Ground state of a quantum tree with six Dirichlet ends

The wires are BD, CE, CF, FG, FH, FI, IJ, KL, LM, JO, KO of length 1; AB, BC, JK, DO, DO, IO, LO of length 2. On each, the Hamiltonian is −d²/dx². At an end marked O, ψ = 0. At the vertices A to M, ψ is continuous and its outgoing slopes add up to zero. Bound the lowest level λ₁.

Bounds are rounded outwards (lower ones down, upper ones up), and the tabulated energies are rounded up. Gaps come from the printed bounds.

The total length is 25, and cutting AB, CE, FG, FH or LM would isolate a part from O, so rearrangement onto an interval with one free end gives λ₁ ≥ π²/2500 ≥ 0.00394.

The torsion function w solves −w″ = 1. Its vertex values, named after the vertices, obey Σ(own − neighbour's)/ℓ = Σℓ/2, summed over a vertex's wires, of lengths ℓ:

A − B = 2
−A + 4B − C − 2D = 5
−B + 5C − 2E − 2F = 4
−2B + 4D = 5
−2C + 2E = 1
−C + 4F − G − H − I = 2
−2F + 2G = 1
−2F + 2H = 1
−2F + 5I − 2J = 4
−2I + 5J − K = 4
−J + 5K − 2L = 4
−2K + 5L − 2M = 4
−2L + 2M = 1

So (A, B, C, D, E, F, G, H, I, J, K, L, M) = (5206, 4430, 5174, 2700, 5368, 4576, 4770, 4770, 2814, 1683, 1235, 1470, 1664)/388.

wire | ℓ | w, with x from the first end | maximum | ∫w | ∫w²
AB | 2 | 2603/194 − x²/2 | 13.42 at A | 25.50 | 325.88
BC | 2 | 2215/194 + 190x/97 − x²/2 | 13.34 at x = 190/97 | 25.42 | 323.73
BD | 1 | 2215/194 − 384x/97 − x²/2 | 11.42 at B | 9.27 | 87.62
CE | 1 | 2587/194 + x − x²/2 | 13.835 at E | 13.67 | 186.85
CF | 1 | 2587/194 − 101x/97 − x²/2 | 13.34 at C | 12.65 | 160.17
FG | 1 | 1144/97 + x − x²/2 | 12.29 at G | 12.13 | 147.09
FH | 1 | 1144/97 + x − x²/2 | 12.29 at H | 12.13 | 147.09
FI | 1 | 1144/97 − 392x/97 − x²/2 | 11.79 at F | 9.61 | 94.01
IJ | 1 | 1407/194 − 937x/388 − x²/2 | 7.253 at I | 5.88 | 35.27
JK | 2 | 1683/388 + 41x/97 − x²/2 | 4.427 at x = 41/97 | 8.19 | 33.78
KL | 1 | 1235/388 + 429x/388 − x²/2 | 3.789 at L | 3.57 | 12.77
LM | 1 | 735/194 + x − x²/2 | 4.289 at M | 4.12 | 17.01
DO | 2 | 675/97 − 481x/194 − x²/2 | 6.959 at D | 7.63 | 37.19
DO | 2 | 675/97 − 481x/194 − x²/2 | 6.959 at D | 7.63 | 37.19
IO | 2 | 1407/194 − 1019x/388 − x²/2 | 7.253 at I | 7.92 | 40.17
JO | 1 | 1683/388 − 1489x/388 − x²/2 | 4.338 at J | 2.25 | 6.64
KO | 1 | 1235/388 − 1041x/388 − x²/2 | 3.183 at K | 1.67 | 3.65
LO | 2 | 735/194 − 347x/388 − x²/2 | 3.789 at L | 4.46 | 12.36

For a positive function, the least value of −w″/w is a lower bound (Barta), so λ₁ ≥ 1/max w ≥ 0.07228. As a trial state, w gives λ₁ ≤ ∫w/∫w² ≈ 173.7/1708, at most 0.1017.

Grounding one more vertex (ψ = 0 there) gives a lowest level of at most λ₂. The new torsion function peaks at 10.52 for A, 180/23 for B, 27/4 for C, 10.40 for D, 9.071 for E, 87/10 for F, 10.56 for G, 10.56 for H, 11 for I, 251/20 for J, 27/2 for K, 41/3 for L and 13.74 for M. With C grounded it has A = 27/4, B = 19/4, D = 29/8, E = 1/2, F = 247/82, G = 144/41, H = 144/41, I = 124/41, J = 209/82, K = 221/82, L = 142/41, M = 325/82 and peaks at A, so Barta gives λ₂ ≥ 0.148.

With more digits, the energy of w is 173.68/1708.5 ≈ 0.10166, and its variance is 25/1708.5 − 0.10166² ≈ 0.00430. Temple's bound is 0.10166 − 0.00430/(0.148 − 0.10166), so λ₁ ≥ 0.0088, no better than Barta's 0.07228. Each further step solves −v″ = w and replaces w by v. The table gives its energy and variance, and Temple's bound both with λ₂ ≥ 0.148 and with λ₂ ≥ 0.26, which an exact count of levels proves.

step | upper | variance | lower, with 0.148 | with 0.26 | smaller gap/upper | time so far
1 | 0.1017 | 0.00430 | 0.0088 | 0.0745 | 27% | <1 ms
2 | 0.09390 | 0.000133 | 0.09144 | 0.09309 | 0.86% | 3 ms
3 | 0.09346883 | 8.14×10⁻⁶ | 0.093319 | 0.093419 | 0.053% | 5 ms
4 | 0.09343984 | 5.8×10⁻⁷ | 0.0934292 | 0.0934363 | 0.0038% | 9 ms